Weighted Anderson clusters for a spin-(1, ½, ½) Heisenberg strip with three sites, three squares and six pentagons per cell

Each cell n ∈ ℤ has spins aₙ, bₙ and cₙ of lengths 1, ½ and ½ (ħ = 1), and

H = Σₙ [aₙ·bₙ + aₙ·cₙ + cₙ·aₙ₊₂ + aₙ·bₙ₊₁ + bₙ·aₙ₊₁ + cₙ·cₙ₊₁].

Bound the ground-state energy per cell, e, by sharing each coupling among its copies in a finite cluster, equally and then optimally.

Gaps come from the printed, rounded bounds.

If the translates of K add up to H, then e is at least K's lowest level. All bounds are verified and rounded outwards. On the consecutive sites c₁, a₂, b₂, c₂, a₃, b₃ (written c₁…b₃), equal shares give

K = (1/2) (a₂·b₂ + a₃·b₃) + a₂·c₂ + c₁·a₃ + a₂·b₃ + b₂·a₃ + c₁·c₂.

The sectors of K begin at −4.174 for total spin 0 (6 multiplets), −3.327 for 1 (13), −1.937 for 2 (11), 0.157 for 3 (5) and 2.75 for 4 (1). So e ≥ −4.174.

On a₁…a₃, equal shares give

K = (1/2) (a₁·b₁ + a₂·b₂ + a₁·c₁ + a₂·c₂ + b₁·a₂ + b₂·a₃) + c₁·a₃ + a₁·b₂ + c₁·c₂.

The lowest sectors of K begin at −3.356 for total spin 0 (13 multiplets), −3.671 for 1 (30), −3.345 for 2 (29) and −2.174 for 3 (17). So e ≥ −3.671.

The lowest multiplet has ⟨a₁·b₁⟩ = −0.68 and ⟨a₂·b₂⟩ = −0.39; ⟨a₁·c₁⟩ = −0.41 and ⟨a₂·c₂⟩ = −0.95; ⟨b₁·a₂⟩ = −0.71 and ⟨b₂·a₃⟩ = −0.46. To first order, moving part of a positive coupling to a copy with a higher mean raises the level. Optimizing and rounding gives

K = a₂·b₂ + 0.7 a₁·c₁ + 0.3 a₂·c₂ + c₁·a₃ + a₁·b₂ + b₂·a₃ + c₁·c₂.

The lowest sectors of K begin at −2.946 for total spin 0, −3.4291 for 1, −3.4291 for 2 and −3.394 for 3. So e ≥ −3.430. These shares leave b₁ out altogether. This cluster's −3.420 in the table below uses the shares before rounding.

Matrix-product states of bond dimension χ give e ≤ −2.613 (χ = 2), −2.891 (χ = 4), −3.019 (χ = 8), −3.057 (χ = 16), −3.070 (χ = 32) and −3.073 (χ = 48). For 8 of the 15 clusters tried, picked by their results, the table has the lower bound with equal shares, that level's total spin, and the bound with optimized shares. A gap is the distance to −3.073 as a fraction of |e| ≈ 3.073.

cluster | spins | states | equal shares | total spin | gap | optimized | gap | time
c₁…b₃ | 6 | 144 | −4.174 | 0 | 36% | −4.174 | 36% | 0.03 s
a₁…a₃ | 7 | 432 | −3.671 | 1 | 19% | −3.420 | 11% | 0.07 s
b₁…c₃ | 8 | 576 | −3.875 | 0 | 26% | −3.718 | 21% | 0.1 s
a₁…b₃ | 8 | 864 | −3.569 | ½ | 16% | −3.415 | 11% | 0.1 s
c₁…a₄ | 8 | 864 | −3.528 | ½ | 15% | −3.338 | 8.6% | 0.1 s
c₁…b₄ | 9 | 1728 | −3.414 | 0 | 11% | −3.321 | 8.1% | 0.2 s
a₁…a₄ | 10 | 5184 | −3.468 | 1 | 13% | −3.309 | 7.7% | 0.5 s
c₁…a₅ | 11 | 10368 | −3.396 | ½ | 11% | −3.264 | 6.2% | 0.9 s

So −3.264 ≤ e ≤ −3.073. The lower bound comes from the row c₁…a₅, by a separate certificate that is not printed. Optimized, c₁…a₄ already beats the −3.396 of eleven spins with equal shares.

On c₁…a₅, the rounded shares below, listed from left to right, prove e ≥ −3.265. This cluster's −3.264 in the table above uses the shares before rounding. At the optimum, some state of the lowest level gives all copies of a term one mean. The means are uncertified.

term | copies' means at equal shares | new shares | common mean at the optimum | trial state
aₙ·bₙ | −0.76, −0.44, −0.38 | 0.05, 0.49, 0.46 | −0.499 | −0.546
aₙ·cₙ | −0.72, −0.50, −0.94 | 0.34, 0.53, 0.13 | −0.725 | −0.672
cₙ·aₙ₊₂ | −0.85, −0.71, −0.88 | 0.31, 0.48, 0.21 | −0.731 | −0.672
aₙ·bₙ₊₁ | −0.77, −0.71 | 0.37, 0.63 | −0.669 | −0.604
bₙ·aₙ₊₁ | −0.57, −0.56, −0.61 | 0.24, 0.37, 0.39 | −0.640 | −0.605
cₙ·cₙ₊₁ | 0.03, −0.05, −0.04 | 0.43, 0.26, 0.31 | 0.001 | 0.026

Periodic rings have the uncertified energies per cell −3.2099 for 3 cells (inside [−3.264, −3.073]) and −3.2421 for 4 (inside).

With coupling J on cₙ·cₙ₊₁, the cluster a₁…a₃ has these rounded best shares. The upper bounds use χ ≤ 16.

J | equal-share bound | shares of aₙ·bₙ | aₙ·cₙ | bₙ·aₙ₊₁ | e ≥ | e ≤
0.25 | −3.670 | 0, 1 | 0.9, 0.1 | 0, 1 | −3.428 | −3.155
0.5 | −3.655 | 0, 1 | 0.85, 0.15 | 0, 1 | −3.401 | −3.115
1.5 | −3.768 | 0, 1 | 0.6, 0.4 | 0, 1 | −3.543 | −3.126
2 | −3.950 | 0, 1 | 0.4, 0.6 | 0, 1 | −3.752 | −3.260